Frustrating spins 3/2 and 5/2 on a ring of 5

Sites 1, 2, 4 have spin s = 5/2; sites 3, 5 have spin s = 3/2. H = Σ J Sᵢ·Sⱼ over 5 bonds:
J = 2 on 1–5, 2–3, 3–4
J = 1 on 4–5
J = x on 1–2
As x rises from 0, bound the first point x* at which the ground state's total spin changes.

Bounds are rounded outwards (lower ones down, upper ones up), and the intercepts and slopes of the states' lines are rounded up. Percentages come from the printed bounds.

Write H = A + xB. For x ≤ 0, Lieb–Mattis applies to the sublattices {1,2,4} and {3,5}, of spins 3×5/2 = 15/2 and 2×3/2 = 3, so S = 9/2. Let E be the lowest energy with S = 9/2, and F that of the other 10 sectors. Certified diagonalization (<0.1 s) gives, at x = 0:
S | multiplets | energy ≥ | slope ⟨B⟩ ≤
1/2 | 29 | −24.426 | −7.480
3/2 | 52 | −26.754 | −6.609
5/2 | 66 | −28.614 | −4.022
7/2 | 68 | −30.131 | 0.050
9/2 | 61 | −31.522 | 5.425
11/2 | 48 | −25.285 | 5.491
13/2 | 33 | −17.526 | 5.843
15/2 | 20 | −8.574 | 5.996
The 3 sectors left out have energy ≥ 1.498.

Split B into solvable pieces:
  S₁·S₂ ≥ −(5/2)×(5/2 + 1) = −8.75
So B ≥ −8.75. By Weyl, F ≥ −30.131 − 8.75x while E's state at x = 0 gives E ≤ −31.521 + 5.425x, so x* ≥ 1.39/14.175 ≥ 0.0980.

E and F are concave, so they lie above their chords and below their states' lines ⟨A⟩ + x⟨B⟩. The spin holds while one of E's lines is under F's chords, and has changed once one of F's lines is under E's chords. A coarse scan first finds the spin changed at x = 0.5, so start there.
x = 0.5: E ≥ −28.981 with line −31.272 + 4.584x, and F ≥ −30.79 (S = 5/2) with line −28.446 − 4.686x.
  −31.521 + 5.425x minus F's chord is −1.39 at 0 and 1.9815 at 0.5, so x* ≥ 0.5×1.39/3.3715 ≥ 0.206.
  S = 7/2's line from x = 0, −30.13 + 0.05x, minus E's chord is 1.392 at 0 and −1.124 at 0.5, so x* ≤ 0.5×1.392/2.516 ≤ 0.277.
x = 0.25: E ≥ −30.201 with line −31.479 + 5.119x, and F ≥ −30.169 (S = 7/2) with line −30.077 − 0.361x.
  [0, 0.25] is safe: at worst, at 0.25, −30.199 < −30.169.
  −31.479 + 5.119x minus F's chord is −0.03025 at 0.25 and 1.8705 at 0.5, so x* ≥ 0.25 + 0.25×0.03025/1.90075 ≥ 0.2539.
  −30.077 − 0.361x minus E's chord is 0.03375 at 0.25 and −1.2765 at 0.5, so x* ≤ 0.25 + 0.25×0.03375/1.31025 ≤ 0.2565.
x = 0.258: E ≥ −30.1593 with line −31.4765 + 5.1056x, and F ≥ −30.1713 (S = 7/2) with line −30.0741 − 0.376x.
  −31.4765 + 5.1056x minus F's chord is −0.0311 at 0.25 and 0.0120448 at 0.258, so x* ≥ 0.25 + 0.008×0.0311/0.0431448 ≥ 0.2557.
  −30.0741 − 0.376x minus E's chord is 0.0329 at 0.25 and −0.011808 at 0.258, so x* ≤ 0.25 + 0.008×0.0329/0.044708 ≤ 0.2559.

So 0.2557 ≤ x* ≤ 0.2559. The width is 0.078% of the lower end, and Weyl's bound reached 38% of that end. To first order in x, S = 7/2 would cross at (−30.131 + 31.522)/(5.425 − 0.05) ≈ 0.259. Classical spins start to cant near 0.240. Further diagonalization finds a ground state with S = 7/2 at x = 0.257; S = 5/2 at x = 0.5; S = 3/2 at x = 1, 1.5, 2 and 3; S = 1/2 at x = 5 and 10.